Delsarte–Yudin bounds for 64 axes on ℝP³ with the Gaussian core exp(−15r²)

N = 64 undirected axes in ℝ⁴ act as classical particles. Two at an angle θ have the distance r = sin θ. (As unit quaternions they are orientations of a rigid body, and θ is half the rotation angle.) The energy E sums exp(−15r²) over all 2016 pairs, and E₀ is its minimum.

Bounds are rounded outwards (lower ones down, upper ones up). Gaps come from the printed bounds.

With t = cos²θ, a pair has f(t) = exp(15t − 15). The zonal polynomials of ℝP³ are P₁ = (4t − 1)/3, P₂ = (16t² − 12t + 1)/5, P₃ = (64t³ − 80t² + 24t − 1)/7, P₄ = (256t⁴ − 448t³ + 240t² − 40t + 1)/9, P₅ = (1024t⁵ − 2304t⁴ + 1792t³ − 560t² + 60t − 1)/11, P₆ = (4096t⁶ − 11264t⁵ + 11520t⁴ − 5376t³ + 1120t² − 84t + 1)/13, … By the addition theorem, each structure factor S_k = 1 + (1/32) Σ_pairs P_k(t) is a sum of squares. For h = Σ c_k P_k,
E = 2048 c₀ − 32 h(1) + Σ_pairs (f − h) + 32 Σ_(k≥1) c_k S_k,
so E₀ ≥ 2048 c₀ − 32 h(1) if h ≤ f and c₁, c₂, … ≥ 0.

Where should h touch f? The uniform moments are ⟨t^j⟩ = 1/4, 1/8, 5/64, 7/128, 21/512, 33/1024, … If S₁ to S_m vanished, a particle's 63 partners would have Σ t^j = 64⟨t^j⟩ − 1 = 15, 7, 4, 5/2, 13/8, 17/16, … up to j = m. Rule m, the Gauss or Radau quadrature for these sums, puts w partners at each root t of a polynomial. As f's derivatives are nonnegative, its Hermite interpolant there is an h ≤ f. Each has c_k ≥ 0, and proves E₀ ≥ 32 Σ w f. The last column is the rule's own 1 + Σ w P_(m+1)(t), which no real configuration can make negative. All entries are calculated from the unrounded t and w.
m | polynomial | t (w) | f(t) | lower bound | S_(m+1)
1 | 21t − 5 | 5/21 (63) | 1.088×10⁻⁵ | 0.02 | −11
2 | t(15t − 7) | 0 (30.86), 7/15 (32.14) | 3.059×10⁻⁷, 0.0003355 | 0.34 | −6.7
3 | 216t² − 147t + 11 | 0.086 (44.14), 0.595 (18.86) | 1.105×10⁻⁶, 0.002298 | 1.38 | −3.8
4 | t(22t² − 19t + 3) | 0 (19.33), 0.208 (30.45), 0.656 (13.22) | 3.059×10⁻⁷, 6.926×10⁻⁶, 0.005712 | 2.423 | −1.1
5 | 232t³ − 220t² + 45t − 1 | 0.025 (26.39), 0.256 (24.52), 0.667 (12.08) | 4.468×10⁻⁷, 1.418×10⁻⁵, 0.006799 | 2.640 | 3.4
At m = 6, the rule has a root outside (0, 1). Rule 5 has S₇ = 2.8, S₈ = −3.0, S₉ = 2.7, S₁₀ = 0.28, S₁₁ = 1.8.

For an explicit h of degree 5, round the nodes to 0.05, 0.05, 0.25, 0.25, 0.65, 0.65 (doubled where h is tangent). Calculated unrounded and shown to 6 decimals, f's divided differences are
order 0: 0.000001, 0.000001, 0.000013, 0.000013, 0.005248, 0.005248
order 1: 0.00001, 0.000062, 0.000195, 0.013086, 0.078713
order 2: 0.00026, 0.000667, 0.032228, 0.164066
order 3: 0.002031, 0.052602, 0.329596
order 4: 0.084286, 0.461656
order 5: 0.62895
h = 0.000001 + 0.00001(t − 0.05) + 0.00026(t − 0.05)² + 0.002031(t − 0.05)²(t − 0.25) + 0.084286(t − 0.05)²(t − 0.25)² + 0.62895(t − 0.05)²(t − 0.25)²(t − 0.65)
= −0.000051 + 0.002572t − 0.042489t² + 0.269079t³ − 0.701901t⁴ + 0.62895t⁵
= 0.003714 + 0.027072 P₁ + 0.047979 P₂ + 0.045563 P₃ + 0.025075 P₄ + 0.006756 P₅.
Here f − h = (t − 0.05)²(t − 0.25)²(t − 0.65)² f⁽⁶⁾(ξ)/720 ≥ 0, h(1) = 0.156159 and E₀ ≥ 2.60.

Rule 5 violates S₈ ≥ 0. Linear programs go further, with h ≤ f proved in interval arithmetic.
degree | k > 5 held at S_k ≈ 0 | nearest shells t (w) with w ≥ 0.01, uncertified | lower bound | next S_k ≤ −0.002 (k ≤ 20) | seconds
8 | 8 | 0.091 (17.1), 0.282 (19.59), 0.67 (11.81) | 2.674 | S₉ = −1.1 | 0.04
9 | 8, 9 | 0.15 (17.13), 0.31 (14.19), 0.671 (11.65) | 2.689 | S₁₂ = −0.36 | 0.04
12 | 8, 9, 12 | 0.155 (17), 0.312 (13.85), 0.671 (11.65) | 2.690 | – | 0.04

The best of 1000 numerical descents has, numerically, 33 kinds of site, with t from 0 to 0.756. Its verified energy gives 2.690 ≤ E₀ ≤ 2.874. Relative to the upper bound, the gap is 99% at degree 1, 88% at 2, 52% at 3, 16% at 4, 8.1% at 5, 7.0% at 8, 6.4% at 9 and 6.4% at 12.

Of the remaining gap of 0.184, Σ (f − h) supplies 57.1% (all shares are uncertified, and from unrounded values). Here the trial's pairs are assigned to the relaxed optimum's nearest shell in t:
r | partners, relaxed | partners, trial | share of gap
0.574 | 11.6 | 12.13 | 53.3%
0.829 | 13.8 | 14.94 | 3.4%
0.919 | 17.0 | 15.31 | 0.3%
0.992 | 14.5 | 8.25 | 0.1%
1.000 | 6.00 | 12.38 | under 0.1%
The S_k supply 42.9%, with 3.6% from those that the next table leaves out. Forbidding P_k at degree 12 adds the last column to the relative gap. A 0 means zero within the solvers' tolerance.
k | c_k | relaxed S_k | trial S_k | share of gap | loss
1 | 0.0311 | 0 | 0.0010 | 0.6% | 94%
2 | 0.0558 | 0 | 0.0034 | 3.3% | 91%
3 | 0.0546 | 0 | 0.0022 | 2.1% | 76%
4 | 0.0321 | 0 | 0.012 | 6.6% | 44%
5 | 0.00957 | 0 | 0.13 | 21.3% | 5.0%
6 | 0 | 3.8 | 3.8 | 0% | 0
7 | 0 | 1.0 | 0.63 | 0% | 0
8 | 0.00114 | 0 | 0.27 | 5.4% | 1.7%

No slack term can exceed the gap, so a ground state has every r ≥ 0.28 (by interval bounds on the last f − h; the trial's least is 0.494) and S₁ ≤ 0.184/(32c₁) ≤ 0.19.